The ground-state spin of Fe₁₅ as a ring of 5 diamonds

Sites 1, 4, 5, 6, 8, 9, 11, 12, 13 are Fe²⁺ (s = 2); sites 2, 3, 7, 10, 14, 15 are Fe³⁺ (s = 5/2). H = Σ J Sᵢ·Sⱼ over 25 bonds (model values, cm⁻¹):
J = 50 on 2–3, 14–15
J = 10 on 1–2, 1–15, 2–4, 3–4, 5–6, 7–8, 7–9, 8–10, 9–10, 11–12, 13–14, 13–15
J = 6 on 1–3, 1–14, 5–7, 6–7, 8–9, 10–11, 10–12
J = 4 on 4–5, 4–6, 11–13, 12–13
Without diagonalizing, which total spin from 0 to 33 has the least energy E(S)? M is the total Sᶻ.

Bounds are rounded outwards (lower ones down, upper ones up). Differences and the percentage come from the printed bounds.

Lieb–Mattis fails on the loop 1–2–3–1, with its 3 antiferromagnetic bonds. A best collinear state turns 2, 5, 6, 8, 9, 11, 12, 15 down and frustrates 1–3, 1–14, 3–4, 5–6, 8–9, 11–12, 13–14, for an energy −1473 + 2×264 = −945 and |M| = 1. Others tie with it at |M| = 5. A matrix-product state certifies E(1) ≤ −1266. Any sector with a lower bound above that is out.

Split H − 31M into solvable pieces, whose minima add up to a lower bound. S(A) sums the spins on the sites A, and a ⊗ b → c gives the sizes of two spins and of their sum. M′ is a piece's own M:
  30 S₂·S₃ − 0.5M′ is least at 5/2 ⊗ 5/2 → 0: 30×(−8.75) − 0.5×0 = −262.5; likewise S₁₄·S₁₅
  4 S₂·S(1,3) − 3.5M′ is least at 5/2 ⊗ 9/2 → 2: 4×(−13.75) − 3.5×2 = −62; likewise S₁₅·S(1,14)
  3 S₇·S(8,9) − 7.5M′ is least at 5/2 ⊗ 4 → 3/2: 3×(−12.5) − 7.5×(3/2) = −48.75; likewise S₁₀·S(8,9)
  3 S(1,2,3)² − 12M′ is least at spin 1: 3×2 − 12×1 = −6; likewise S(1,14,15)²
  5 S(2,3,4)² − 15M′ is least at spin 1: 5×2 − 15×1 = −5; likewise S(13,14,15)²
  2 S(4,5,6)² − 16M′ is least at spin 3: 2×12 − 16×3 = −24; likewise S(11,12,13)²
  3 S(5,6,7)² − 15M′ is least at spin 3/2: 3×3.75 − 15×(3/2) = −11.25; likewise S(10,11,12)²
  1.5 S(7,8,9)² − 7.5M′ is least at spin 3/2: 1.5×3.75 − 7.5×(3/2) = −5.625; likewise S(8,9,10)²
  4 S(7,10)·S(8,9) − M′ is least at 5 ⊗ 4 → 1: 4×(−24) − 1×1 = −97
Bonds in several pieces get their full J: 6 + 4 = 10 on 1–2, 5–6; 30 + 10 + 6 + 4 = 50 on 2–3; 4 + 2×3 = 10 on 7–8; 2×3 = 6 on 8–9 (and bonds equivalent by symmetry). The pieces' fields total 2×12 + 2×3.5 = 31 on 1; 15 + 12 + 3.5 + 0.5 = 31 on 2, 3, 14, 15; 16 + 15 = 31 on 4, 5, 6, 11, 12, 13; 15 + 2×7.5 + 1 = 31 on 7, 10; 4×7.5 + 1 = 31 on 8, 9. Subtract the squares' s(s+1) terms, 634.75. The sum is −2×262.5 − 2×62 − 2×48.75 − 2×6 − 2×5 − 2×24 − 2×11.25 − 2×5.625 − 97 − 634.75 = −1582, so at M = S, E(S) ≥ −1582 + 31S. That reaches −1266 at S ≈ 10.19, and excludes S ≥ 11.

A moment bound minimizes ⟨H⟩ requiring only ⟨O†O⟩ ≥ 0 for spin polynomials O of a given degree (at degree 3, scalars and vectors on connected sites), and that S² acts as S(S+1) in the moments used. Optimality adds two facts about a sector's lowest state: ⟨[H, Sᵢ·Sⱼ×Sₖ]⟩ = 0, and ⟨[O, [H, O]]⟩ ≥ 0 for O = Σ c Sᵢ·Sⱼ. Certified bounds on E(S) (costs are for S = 1), with a dash where one wasn't run:
S | multiplets | degree 1 (38 moments, <0.1 s) ≥ | degree 2 (1379, 2 s) ≥ | + optimality (1379, 4 s) ≥ | + degree 3 (4021, 25 s) ≥ | trial ≤
0 | 8.1×10⁷ | −1393.0 | −1269.5 | −1268.8 | −1263.7 | −1262.0
1 | 2.4×10⁸ | −1397.8 | −1273.3 | −1272.5 | −1267.2 | −1266.0
2 | 3.7×10⁸ | −1398.4 | −1274.3 | −1273.4 | −1268.1 | −1265.8
3 | 4.8×10⁸ | −1397.0 | −1272.8 | −1271.8 | −1266.6 | −1263.6
4 | 5.6×10⁸ | −1393.3 | −1268.5 | −1267.6 | −1262.2 | –
5 | 6.0×10⁸ | −1387.5 | −1261.6 | – | – | –
6 | 6.0×10⁸ | −1379.3 | −1252.1 | – | – | –
7 | 5.8×10⁸ | −1368.7 | −1239.8 | – | – | –
8 | 5.3×10⁸ | −1355.5 | −1224.4 | – | – | –
9 | 4.6×10⁸ | −1339.7 | −1205.7 | – | – | –
10 | 3.9×10⁸ | −1321.0 | −1183.1 | – | – | –
The spins not listed are already excluded.

Degree 1 removes none; degree 2 removes S = 5 to 10; optimality removes none; degree 3 removes S = 0 and 4. E(1) is enclosed to 1.2 cm⁻¹ (0.095% of 1266). The bounds don't decide among S = 1, 2 and 3. The trial energy for S = 2 is 0.2 cm⁻¹ above that for 1, and E(2) is enclosed to 2.3.

Uncertified mean ⟨Sᶻᵢ⟩ at M = S = 1 in the last relaxation (trial state in brackets): 1.43 (1.47) on {1}, −0.67 (−0.70) on {2,15}, 0.62 (0.68) on {3,14}, −0.10 (−0.35) on {4,13}, −0.02 (0.10) on {5,6,11,12}, 0.01 (−0.25) on {7,10}, −0.04 (0.18) on {8,9}. Over all sites they add up to M, apart from rounding.